The best order of 9 unequal ions in a linear harmonic trap

9 classical particles move on the x axis: 5 of kind A (charge q = 1, trap energy 0.5x² − 0.2x) and 4 of kind B (charge q = 2, trap energy x² + 0.2x). A pair at distance r adds qq′/r. Find the order in the ground state, and enclose its energy E₀.

Bounds, including the cost of other orders, are rounded outwards (lower ones down, upper ones up), and the closest rival's energy down and its slack up. Percentages come from the printed bounds.

In a fixed order each pair energy is convex in x′ − x, so it lies above its tangent at trial positions, a constant force qq′/r². The particles then decouple. With G the net force on one from the others and the linear term, minimizing kx²/2 − Gx, where k = q, gives E ≥ E_trial − Σ (kx − G)²/(2k) for that whole order. Take BBBBAAAAA at −2.77, −1.68, −0.74, 0.15, 0.86, 1.42, 2, 2.63, 3.38. For each later particle, a row gives the distance, the pair energy and the force on that particle.
B₁ | 1.09, 3.6697, 3.367 | 2.03, 1.9704, 0.971 | 2.92, 1.3699, 0.469 | 3.63, 0.551, 0.152 | 4.19, 0.4773, 0.114 | 4.77, 0.4193, 0.088 | 5.4, 0.3704, 0.069 | 6.15, 0.3252, 0.053
B₂ | 0.94, 4.2553, 4.527 | 1.83, 2.1858, 1.194 | 2.54, 0.7874, 0.31 | 3.1, 0.6452, 0.208 | 3.68, 0.5435, 0.148 | 4.31, 0.464, 0.108 | 5.06, 0.3953, 0.078
B₃ | 0.89, 4.4944, 5.05 | 1.6, 1.25, 0.781 | 2.16, 0.9259, 0.429 | 2.74, 0.7299, 0.266 | 3.37, 0.5935, 0.176 | 4.12, 0.4854, 0.118
B₄ | 0.71, 2.8169, 3.967 | 1.27, 1.5748, 1.24 | 1.85, 1.0811, 0.584 | 2.48, 0.8065, 0.325 | 3.23, 0.6192, 0.192
A₅ | 0.56, 1.7857, 3.189 | 1.14, 0.8772, 0.769 | 1.77, 0.565, 0.319 | 2.52, 0.3968, 0.157
A₆ | 0.58, 1.7241, 2.973 | 1.21, 0.8264, 0.683 | 1.96, 0.5102, 0.26
A₇ | 0.63, 1.5873, 2.52 | 1.38, 0.7246, 0.525
A₈ | 0.75, 1.3333, 1.778
particle | G | kx | slack
B₁ | −5.483 | −5.54 | 0.00081
B₂ | −3.406 | −3.36 | 0.00053
B₃ | −1.522 | −1.48 | 0.00044
B₄ | 0.205 | 0.3 | 0.0023
A₅ | 0.976 | 0.86 | 0.0067
A₆ | 1.464 | 1.42 | 0.00097
A₇ | 1.983 | 2 | 0.00014
A₈ | 2.622 | 2.63 | 3.2×10⁻⁵
A₉ | 3.361 | 3.38 | 0.00018
The rows' pair energies sum to 9.1532 + 9.2765 + 8.4791 + 6.8985 + 3.6247 + 3.0607 + 2.3119 + 1.3333, and the trap adds 20.5481. The minimum for BBBBAAAAA is therefore in [64.673, 64.687].

trial for BBBBAAAAA | lower | upper | gap/E₀
equal spacing 0.8 from −2.6, matched to the equilibrium | 52 | 67 | 23%
equilibrium rounded to 0.1 | 60.3 | 64.9 | 7.1%
equilibrium rounded to 0.01 | 64.673 | 64.687 | 0.022%
equilibrium rounded to 0.001 | 64.68516 | 64.68527 | 0.00017%

The closest rival, BBBABAAAA, taken at −2.77, −1.69, −0.75, −0.04, 0.66, 1.39, 1.98, 2.61, 3.36, has the unbalanced forces −0.005, 0.078, −0.173, 0.166, −0.063, 0.013, −0.053, 0.026, 0.011, so it can't go below its energy less its slack, 64.957 − 0.026 = 64.931. Certifying all 126 orders at their equilibria, in interval arithmetic, took 0.5 s. The table has the lowest 14 and the highest two.
rank | order | spacings | E, at least
1 | BBBBAAAAA | 1.08, 0.94, 0.89, 0.72, 0.56, 0.58, 0.63, 0.75 | 64.68526
2 | BBBABAAAA | 1.08, 0.93, 0.72, 0.69, 0.73, 0.59, 0.63, 0.75 | 64.956
3 | BBABBAAAA | 1.08, 0.76, 0.71, 0.88, 0.74, 0.59, 0.64, 0.75 | 65.185
4 | BBBAABAAA | 1.08, 0.93, 0.71, 0.54, 0.69, 0.77, 0.65, 0.76 | 65.327
5 | BABBBAAAA | 0.88, 0.76, 0.89, 0.89, 0.74, 0.59, 0.64, 0.75 | 65.341
6 | ABBBBAAAA | 0.95, 0.97, 0.90, 0.89, 0.74, 0.59, 0.64, 0.75 | 65.372
7 | BBABABAAA | 1.07, 0.75, 0.70, 0.71, 0.70, 0.77, 0.65, 0.76 | 65.521
8 | BABBABAAA | 0.88, 0.76, 0.89, 0.71, 0.70, 0.77, 0.65, 0.76 | 65.672
9 | ABBBABAAA | 0.95, 0.97, 0.90, 0.71, 0.70, 0.77, 0.65, 0.76 | 65.70
10 | BBBAAABAA | 1.08, 0.93, 0.70, 0.53, 0.53, 0.70, 0.84, 0.77 | 65.78
11 | BBAABBAAA | 1.07, 0.74, 0.55, 0.68, 0.88, 0.78, 0.65, 0.76 | 65.83
12 | BABABBAAA | 0.87, 0.76, 0.72, 0.69, 0.89, 0.78, 0.65, 0.76 | 65.94
13 | BBABAABAA | 1.07, 0.75, 0.70, 0.70, 0.54, 0.71, 0.84, 0.77 | 65.97
14 | ABBABBAAA | 0.95, 0.97, 0.72, 0.69, 0.89, 0.78, 0.65, 0.76 | 65.97
125 | AAAABABBB | 0.73, 0.61, 0.56, 0.68, 0.69, 0.68, 0.90, 1.06 | 70.37
126 | AAAAABBBB | 0.73, 0.61, 0.55, 0.53, 0.66, 0.85, 0.91, 1.06 | 70.66
The first equilibrium's energy is at most 64.68527. So 64.68526 ≤ E₀ ≤ 64.68527, and the ground state is BBBBAAAAA. Any other order costs at least 0.27 more, about 0.42% of E₀.